Casimir inequalities for a spin-(½, 3/2, ½, ½, ½) Heisenberg strip with five sites, one pentagon and one hexagon per cell

Each cell n ∈ ℤ has spins aₙ, bₙ, cₙ, dₙ and fₙ of lengths ½, 3/2, ½, ½ and ½ (ħ = 1), and

H = Σₙ [aₙ·bₙ + bₙ·fₙ + aₙ·dₙ + cₙ·fₙ + cₙ·dₙ + dₙ·aₙ₊₁ + fₙ·cₙ₊₁].

Bound the ground-state energy per cell, e, in exact rationals by adding angular momenta.

Bounds and percentage ranges are rounded outwards (lower ends down, upper ends up), but a fraction's decimal after ≈ is rounded to the nearest. The gap and percentages come from the printed bounds.

Averaged over n, let x = ⟨aₙ·bₙ + bₙ·fₙ⟩/2, y = ⟨aₙ·dₙ + cₙ·fₙ⟩/2, z = ⟨cₙ·dₙ⟩ and u = ⟨dₙ·aₙ₊₁ + fₙ·cₙ₊₁⟩/2, so that e = 2x + 2y + z + 2u. A block here is two groups of spins, with one coupling inside each and one between them. The pairs in a group of total length A add up to [A(A + 1) − Σs(s + 1)]/2, and groups of lengths A ≥ B have a scalar product in [−B(A + 1), AB]. A block's lowest level, averaged over its images under the lattice's symmetries, is a linear inequality on the means, and a linear program combines these.

Single bonds give x ≥ −5/4, y ≥ −3/4, z ≥ −3/4 and u ≥ −3/4, so e ≥ −5/2 − 3/2 − 3/4 − 3/2 = −25/4 = −6.25.

Blocks of three spins:
- a₁·(b₁ + d₁) ≥ −½×(2 + 1), so x + y ≥ −3/2 (the last optimum had −2).
- a₂·(d₁ + b₂) ≥ −½×(2 + 1), so x + u ≥ −3/2 (was −2).
- c₁·(d₁ + f₁) ≥ −½×(1 + 1), so y + z ≥ −1 (was −3/2).
- d₁·(a₁ + a₂) ≥ −½×(1 + 1), so y + u ≥ −1 (was −3/2).
Then e = (1/2)(x + y) + (3/2)(x + u) + (y + z) + (1/2)(y + u) ≥ −3/4 − 9/4 − 1 − 1/2 = −9/2 = −4.5. An optimal point is x = −1, y = −1/2, z = −1/2, u = −1/2.

Blocks of four spins:
- d₁·(a₁ + c₁ + a₂) ≥ −½×(3/2 + 1), so y + z + u ≥ −5/4 (was −3/2).
Then e = (x + y) + (x + u) + (y + z + u) ≥ −3/2 − 3/2 − 5/4 = −17/4 = −4.25. An optimal point is x = −5/4, y = −1/4, z = −3/4, u = −1/4. Such blocks of five or six gain nothing in x, y, z and u alone.

Bring in the uncoupled p = ⟨bₙ·cₙ + bₙ·dₙ⟩/2, which must cancel in the end:
- a₂·(d₁ + b₂ + d₂) ≥ −½×(5/2 + 1), so x + y + u ≥ −7/4.
- With b₁ + d₁ of length 1 or 2, 4 a₁·(b₁ + d₁) + b₁·d₁ is at least −4 − 5/4 = −21/4 or −6 + 3/4 = −21/4, so 4x + 4y + p ≥ −21/4.
- With c₁ + d₁ of length 0 or 1, −2 b₁·(c₁ + d₁) + 3 c₁·d₁ is at least 0 − 9/4 = −9/4 or −3 + 3/4 = −9/4, so 3z − 4p ≥ −9/4.
Then e = (6/19)(x + y + u) + (4/19)(4x + 4y + p) + (16/19)(x + u) + (16/19)(y + z + u) + (1/19)(3z − 4p) ≥ −21/38 − 21/19 − 24/19 − 20/19 − 9/76 = −311/76 ≈ −4.0921. An optimal point is x = −83/76, y = −1/4, z = −45/76, u = −31/76, p = 9/76.

Bring in the uncoupled q = ⟨bₙ·cₙ₊₁ + dₙ·bₙ₊₁⟩/2 and r = ⟨cₙ·cₙ₊₁ + dₙ·dₙ₊₁⟩/2, which must cancel in the end:
- With d₁ + b₂ + d₂ of length ½, 3/2 or 5/2, 5 a₂·(d₁ + b₂ + d₂) + d₁·b₂ + d₁·d₂ + b₂·d₂ is at least −15/4 − 9/4 = −6, −25/4 − 3/4 = −7 or −35/4 + 7/4 = −7, so 5x + 5y + 5u + p + q + r ≥ −7.
- d₁·(c₁ + a₂) ≥ −½×(1 + 1), so z + u ≥ −1.
- With b₂ + d₂ of length 1 or 2, −4 d₁·(b₂ + d₂) + b₂·d₂ is at least −2 − 5/4 = −13/4 or −4 + 3/4 = −13/4, so p − 4q − 4r ≥ −13/4.
Then e = (11/40)(5x + 5y + 5u + p + q + r) + (5/32)(4x + 4y + p) + (5/8)(z + u) + (1/8)(3z − 4p) + (11/160)(p − 4q − 4r) ≥ −77/40 − 105/128 − 5/8 − 9/32 − 143/640 = −31/8 = −3.875. An optimal point is x = −17/16, y = −1/4, z = −3/4, u = −1/4, p = 0, q = 3/4, r = 1/16.

All two-group blocks of up to six among seven consecutive spins (ordered a₁, b₁, c₁, d₁, f₁, a₂, …), with 20 unknowns, stay at −31/8. The uncoupled p, q and r were picked with hindsight, by trying subsets of the means in this program's certificate.

From above, take products of blocks in which two groups at full length are coupled to their least total spin. The projection theorem gives the moments, and a bond between blocks has their product. Periods of 1 and 2 cells were searched.
- Single spins, repeated every cell: point a₁, f₁ up and b₁, c₁, d₁ down. Then x = −3/4, y = −1/4, z = 1/4 and u = −1/4, so e ≤ −9/4 = −2.25.
- Pairs, repeated every cell: couple b₁ with a₁ to total spin 1, pointing up, so that ⟨a₁·b₁⟩ = −5/4, ⟨bᶻ₁⟩ = 5/4 and ⟨aᶻ₁⟩ = −1/4; couple c₁ with d₁ to a singlet, so that ⟨c₁·d₁⟩ = −3/4; point f₁ down. Then x = (−5/4 − 5/8)/2 = −15/16, y = 0, z = −3/4 and u = 0, so e ≤ −21/8 = −2.625.
- Up to five spins, repeated every cell: couple b₁ with a₁ + f₁ (spin 1) to total spin ½, pointing up, so that, for example, ⟨a₁·b₁⟩ = −5/4, ⟨bᶻ₁⟩ = 5/6 and ⟨aᶻ₁⟩ = −1/6; couple c₁ with d₁ to a singlet, so that ⟨c₁·d₁⟩ = −3/4. Then x = −5/4, y = 0, z = −3/4 and u = 0, so e ≤ −13/4 = −3.25.

Numerically, locally translation-invariant density matrices on 9 spins certify e ≥ −3.634 (1 s for the best cluster tried), and a matrix-product state of bond dimension 32 certifies e ≤ −3.528 (3 s). The gap between the rational bounds −31/8 and −13/4 is 0.625, about 18% of |e| ≈ 3.528. By the numerical bounds, the rational lower bound's own error is 38 to 56% of that gap.

The matrix-product state has x = −1.157, y = −0.088, z = −0.603, u = −0.218, p = 0.029, q = 0.397 and r = 0.041 (uncertified). Its excess over −31/8, which includes its own error, is the sum of each inequality's slack times its multiplier:

inequality | slack | multiplier | product
5x + 5y + 5u + p + q + r ≥ −7 | 0.152 | 11/40 | 0.042
4x + 4y + p ≥ −21/4 | 0.299 | 5/32 | 0.047
z + u ≥ −1 | 0.179 | 5/8 | 0.112
3z − 4p ≥ −9/4 | 0.325 | 1/8 | 0.041
p − 4q − 4r ≥ −13/4 | 1.527 | 11/160 | 0.105

These products, from the rounded means, add up to 0.347.

With coupling J on the u bonds, e = 2x + 2y + z + 2Ju. Leaving out the uncoupled pairs, the inequalities above give:

J | optimal x, y, z, u | e ≥
0 to 3/2 | −5/4, −1/4, −3/4, −1/4 | −15/4 − (1/2)J
3/2 to 4 | −3/4, −1/4, −1/4, −3/4 | −9/4 − (3/2)J